Density-matrix bounds for dimethyl disulfide (CH₃SSCH₃) as C1–S1–S2 bends, (6e, 6o)

The model geometry is C2, with these bond lengths in Å: C1–S1, C2–S2 1.83; S1–S2 2.03; C1–H1, C2–H4 1.08; C1–H2, C2–H6 1.09; C1–H3, C2–H5 1.08. Angles: S2–S1–C1 102°, H1–C1–S1 109°, H2–C1–S1 110°, H3–C1–S1 106°. Dihedrals: C2–S2–S1–C1 90°, S2–S1–C1–H1 56°, H2–C1–S1–S2 −65°, H3–C1–S1–S2 175°. From there the angle C1–S1–S2 is set to θ = 75°, 90°, 105°, 120°, 135°, 150° and 165°, the two arms turning rigidly. At each point H is the Coulomb Hamiltonian of 6 electrons in the 6 natural orbitals of a singlet CASSCF/6-31G solution, with 22 inner orbitals kept full. This finite model is defined by its integrals in double precision, and its lower bounds say nothing about the continuum.

Orbitals at 105° (main atomic weights):
1: σ(C1–H1); C1 2p 43%, H1 1s 39%
2: σ(C1–S1); S1 3p 52%, C1 2p 40%
3: σ(S1–S2); S2 3p 48%, S1 3p 46%
4: σ*(S1–S2); S2 3p 42%, S1 3p 39%
5: σ*(C1–S1); S1 3p 43%, C1 2p 36%
6: σ*(C1–H1); H1 1s 55%, C1 2p 31%

E(θ) is H's lowest singlet eigenvalue, in millihartree (mEh) from −874.131 hartree. The correlation energy will mean its depth below the restricted Hartree–Fock solution of H that is reached from Φ, the closed-shell determinant of these orbitals with most weight in that state. How do the lower bounds hold up along this path, and do MP2 or coupled cluster fall below them?

Energy bounds are rounded outwards (lower ones down, upper ones up), and MP2, CCSD and CCSD(T) energies towards E. The bounds' gaps, and the percentages that follow, come from the printed numbers.

⟨H⟩ is linear in the one- and two-electron density matrices (the moments), so its minimum under conditions that every state obeys is a lower bound, here certified in interval arithmetic. The minimizing moments are called the optimum. With annihilators a, occupations n = a†a and their total N, ⟨B†B⟩ ≥ 0 for any linear combination B of monomials aa (D), a†a† (Q) or a†a (G). For aaa (T1) or a†aa (T2), the three-electron terms cancel in ⟨B†B + BB†⟩ ≥ 0. The moments are spin-invariant, and obey the sum rules ⟨X(N − 6)⟩ = ⟨XS_z⟩ = 0 for X = 1 or a†a.

Full CI gives the trial state Ψ, which is numerically exact, so the gaps below are the lower bounds' own slack.
θ | natural occupations | weight of Φ | correlation energy | E ≤
75° | 1.98 1.97 1.95 0.05 0.03 0.02 | 0.95 | 58.9 | 1.590
90° | 1.98 1.97 1.96 0.04 0.03 0.02 | 0.96 | 56.1 | −46.181
105° | 1.98 1.97 1.96 0.04 0.03 0.02 | 0.96 | 54.8 | −54.693
120° | 1.98 1.97 1.96 0.04 0.03 0.02 | 0.96 | 54.7 | −45.413
135° | 1.98 1.97 1.96 0.05 0.03 0.02 | 0.95 | 55.7 | −24.411
150° | 1.98 1.96 1.95 0.06 0.02 0.02 | 0.95 | 57.1 | 5.339
165° | 1.98 1.96 1.95 0.07 0.02 0.02 | 0.95 | 57.0 | 40.252

Lower bounds, with each gap as a share of the correlation energy:
θ | DQ | DQG | DQG+T1 | DQG+T1+T2
75° | −108.1 (186%) | −1.36 (5.0%) | 1.040 (0.93%) | 1.510 (0.14%)
90° | −144.8 (176%) | −48.95 (4.9%) | −46.621 (0.78%) | −46.247 (0.12%)
105° | −147.0 (168%) | −57.41 (5.0%) | −55.095 (0.73%) | −54.750 (0.10%)
120° | −134.7 (163%) | −48.04 (4.8%) | −45.822 (0.75%) | −45.465 (0.095%)
135° | −112.7 (159%) | −26.95 (4.6%) | −24.865 (0.82%) | −24.461 (0.090%)
150° | −83.0 (155%) | 2.82 (4.4%) | 4.820 (0.91%) | 5.289 (0.088%)
165° | −45.6 (151%) | 37.74 (4.4%) | 39.683 (1.0%) | 40.201 (0.089%)
mean seconds | 0.04 | 0.09 | 0.2 | 1.1

Next is the DQG optimum, uncertified. An eigenvalue is the least value of a condition's mean square over B with coefficients of norm 1 (– if above −10⁻⁵).
θ | DQG gap | largest difference from Ψ's occupations | T1 eigenvalue | T2 eigenvalue | gap closed by T1
75° | 2.95 | 0.0030 | −0.0039 | −0.0075 | 81%
90° | 2.769 | 0.0022 | −0.0036 | −0.0054 | 84%
105° | 2.717 | 0.0026 | −0.0033 | −0.0053 | 85%
120° | 2.627 | 0.0030 | −0.0033 | −0.0053 | 84%
135° | 2.539 | 0.0029 | −0.0033 | −0.0050 | 82%
150° | 2.519 | 0.0036 | −0.0033 | −0.0052 | 79%
165° | 2.512 | 0.0036 | −0.0033 | −0.0054 | 77%

At 75°, where the DQG gap is largest in mEh, Ψ has the leading weights |222000⟩ 0.952, |220200⟩ 0.015, |211110⟩ 0.0082 (digits are occupations of that point's natural orbitals, in order). The DQG optimum violates T1, for example on orbitals 2 [σ(C1–S1)], 3 [σ(S1–S2)], 4 [σ*(S1–S2)] and 5 [σ*(C1–S1)]. Take B₁ = a₅↑a₃↓a₃↑ and B₂ = a₄↑a₃↓a₂↑ (braces are anticommutators).
rounded mean of | Ψ | DQG
{B₁†, B₁} = n₃↑n₃↓n₅↑ + (1−n₃↑)(1−n₃↓)(1−n₅↑) = 1 − n₃↑ − n₃↓ − n₅↑ + n₃↑n₃↓ + n₃↑n₅↑ + n₃↓n₅↑ | 0.0249 | 0.0268
{B₂†, B₂} = n₂↑n₃↓n₄↑ + (1−n₂↑)(1−n₃↓)(1−n₄↑) | 0.0059 | 0.0039
{B₁†, B₂} = [n₃↓ + (1−n₃↓)]a†₃↑a†₅↑a₄↑a₂↑ = a†₃↑a†₅↑a₄↑a₂↑ | 0.0101 | 0.0113
In the last column the cross term's size exceeds the Cauchy–Schwarz limit √(0.0268×0.0039) = 0.0102. For B = B₁ − 2B₂, ⟨B†B + BB†⟩ = 0.0268 + 4×0.0039 − 4×0.0113 = −0.0028, against 0.0081 in Ψ. Alone, this 2×2 block gives E ≥ −1.33, closing 1.0% of the gap.

That optimum also violates T2, for example on orbitals 3 [σ(S1–S2)], 4 [σ*(S1–S2)] and 5 [σ*(C1–S1)]. Take B₁ = a†₄↓a₅↑a₃↑ and B₂ = a†₅↓a₄↑a₃↑.
rounded mean of | Ψ | DQG
{B₁†, B₁} = n₃↑(1−n₄↓)n₅↑ + (1−n₃↑)n₄↓(1−n₅↑) = n₄↓ − n₃↑n₄↓ + n₃↑n₅↑ − n₄↓n₅↑ | 0.0240 | 0.0255
{B₂†, B₂} = n₃↑n₄↑(1−n₅↓) + (1−n₃↑)(1−n₄↑)n₅↓ | 0.0028 | 0.0014
{B₁†, B₂} = −[n₃↑ + (1−n₃↑)]a†₅↑a†₅↓a₄↓a₄↑ = −a†₅↑a†₅↓a₄↓a₄↑ | −0.0060 | −0.0076
In the last column the cross term's size exceeds the Cauchy–Schwarz limit √(0.0255×0.0014) = 0.0060. For B = B₁ + 3B₂, ⟨B†B + BB†⟩ = 0.0255 + 9×0.0014 − 6×0.0076 = −0.0075, against 0.0132 in Ψ. Alone, this 2×2 block gains next to nothing.

At 105°, Ψ has the leading weights |222000⟩ 0.957, |220200⟩ 0.016, |202020⟩ 0.0096. The DQG optimum violates T1, for example on orbitals 2 [σ(C1–S1)], 3 [σ(S1–S2)] and 4 [σ*(S1–S2)]. Take B₁ = a₄↑a₃↓a₃↑ and B₂ = a₄↑a₃↑a₂↓.
rounded mean of | Ψ | DQG
{B₁†, B₁} = n₃↑n₃↓n₄↑ + (1−n₃↑)(1−n₃↓)(1−n₄↑) = 1 − n₃↑ − n₃↓ − n₄↑ + n₃↑n₃↓ + n₃↑n₄↑ + n₃↓n₄↑ | 0.0022 | 0.0023
{B₂†, B₂} = n₂↓n₃↑n₄↑ + (1−n₂↓)(1−n₃↑)(1−n₄↑) | 0.0011 | 0.0002
{B₁†, B₂} = −[n₃↑n₄↑ − (1−n₃↑)(1−n₄↑)]a†₃↓a₂↓ = (1 − n₃↑ − n₄↑)a†₃↓a₂↓ | −0.0008 | −0.0019
In the last column the cross term's size exceeds the Cauchy–Schwarz limit √(0.0023×0.0002) = 0.0007. For B = B₁ + B₂, ⟨B†B + BB†⟩ = 0.0023 + 0.0002 − 2×0.0019 = −0.0013, against 0.0017 in Ψ. Alone, this 2×2 block gives E ≥ −57.34, closing 2.6% of the gap.

That optimum also violates T2, for example on orbitals 2 [σ(C1–S1)], 3 [σ(S1–S2)] and 5 [σ*(C1–S1)]. Take B₁ = a†₃↓a₅↓a₂↑ and B₂ = a†₃↓a₅↓a₃↑.
rounded mean of | Ψ | DQG
{B₁†, B₁} = n₂↑(1−n₃↓)n₅↓ + (1−n₂↑)n₃↓(1−n₅↓) = n₃↓ − n₂↑n₃↓ + n₂↑n₅↓ − n₃↓n₅↓ | 0.0039 | 0.0032
{B₂†, B₂} = n₃↑(1−n₃↓)n₅↓ + (1−n₃↑)n₃↓(1−n₅↓) | 0.0013 | 0.0004
{B₁†, B₂} = [(1−n₃↓)n₅↓ − n₃↓(1−n₅↓)]a†₂↑a₃↑ = −(n₃↓ − n₅↓)a†₂↑a₃↑ | −0.0006 | −0.0024
In the last column the cross term's size exceeds the Cauchy–Schwarz limit √(0.0032×0.0004) = 0.0011. For B = B₁ + 2B₂, ⟨B†B + BB†⟩ = 0.0032 + 4×0.0004 − 4×0.0024 = −0.0048, against 0.0067 in Ψ. Alone, this 2×2 block gives E ≥ −57.37, closing 1.5% of the gap.

At 165°, Ψ has the leading weights |222000⟩ 0.946, |220200⟩ 0.020, |202200⟩ 0.0068. The DQG optimum violates T1, for example on orbitals 1 [σ(C1–H1)], 2 [σ(C1–S1)], 3 [σ(S1–S2)], 4 [σ*(C1–S1, S1–S2)] and 6 [σ*(C1–H1)]. Take B₁ = a₄↑a₃↑a₁↑, B₂ = a₆↑a₂↑a₁↑ and B₃ = a₆↑a₃↑a₁↑.
rounded mean of | Ψ | DQG
{B₁†, B₁} = n₁↑n₃↑n₄↑ + (1−n₁↑)(1−n₃↑)(1−n₄↑) = 1 − n₁↑ − n₃↑ − n₄↑ + n₁↑n₃↑ + n₁↑n₄↑ + n₃↑n₄↑ | 0.0105 | 0.0110
{B₂†, B₂} = n₁↑n₂↑n₆↑ + (1−n₁↑)(1−n₂↑)(1−n₆↑) | 0.0002 | 0.0007
{B₃†, B₃} = n₁↑n₃↑n₆↑ + (1−n₁↑)(1−n₃↑)(1−n₆↑) | 0.0013 | 0.0006
{B₁†, B₂} = [n₁↑ + (1−n₁↑)]a†₃↑a†₄↑a₆↑a₂↑ = a†₃↑a†₄↑a₆↑a₂↑ | −0.0002 | −0.0010
{B₁†, B₃} = [n₁↑n₃↑ − (1−n₁↑)(1−n₃↑)]a†₄↑a₆↑ = −(1 − n₁↑ − n₃↑)a†₄↑a₆↑ | 0.0025 | 0.0028
{B₂†, B₃} = [n₁↑n₆↑ − (1−n₁↑)(1−n₆↑)]a†₂↑a₃↑ = −(1 − n₁↑ − n₆↑)a†₂↑a₃↑ | 0.0000 | 0.0008
For B = B₁ + 2B₂ − 3B₃, the last column gives ⟨B†B + BB†⟩ = 0.0110 + 4×0.0007 + 9×0.0006 − 4×0.0010 − 6×0.0028 − 12×0.0008 = −0.0112, against 0.0072 in Ψ. Alone, this 3×3 block, the better of two tried, gives E ≥ 37.78, closing 1.6% of the gap.

MP2, CCSD (iterated from the CISD amplitudes) and CCSD(T) are floating-point values for the same H, on the restricted Hartree–Fock solution that Φ relaxes to.
θ | HOMO–LUMO gap (hartree) | MP2 | CCSD | CCSD(T)
75° | 0.67 | 19.7 | 1.751 | 1.670
90° | 0.69 | −28.5 | −46.040 | −46.122
105° | 0.70 | −37.2 | −54.548 | −54.639
120° | 0.68 | −27.7 | −45.243 | −45.354
135° | 0.63 | −6.0 | −24.19 | −24.337
150° | 0.58 | 24.7 | 5.66 | 5.441
165° | 0.55 | 59.6 | 40.70 | 40.393
All the values shown lie above the upper bounds, and so above E.

One point's lower bound and another's upper bound enclose E(165°) − E(105°), which the trial energies put at 94.945.
conditions | at least | at most | width over that
DQG | 37.74 − (−54.693) = 92.433 | 40.252 − (−57.41) = 97.662 | 5.5%
DQG+T1 | 39.683 − (−54.693) = 94.376 | 40.252 − (−55.095) = 95.347 | 1.0%
DQG+T1+T2 | 40.201 − (−54.693) = 94.894 | 40.252 − (−54.750) = 95.002 | 0.11%
DQG proves that 105° is the lowest of these points in this orbital space, whereas DQ cannot rule out 75°, 90°, 120°, 135° or 150°.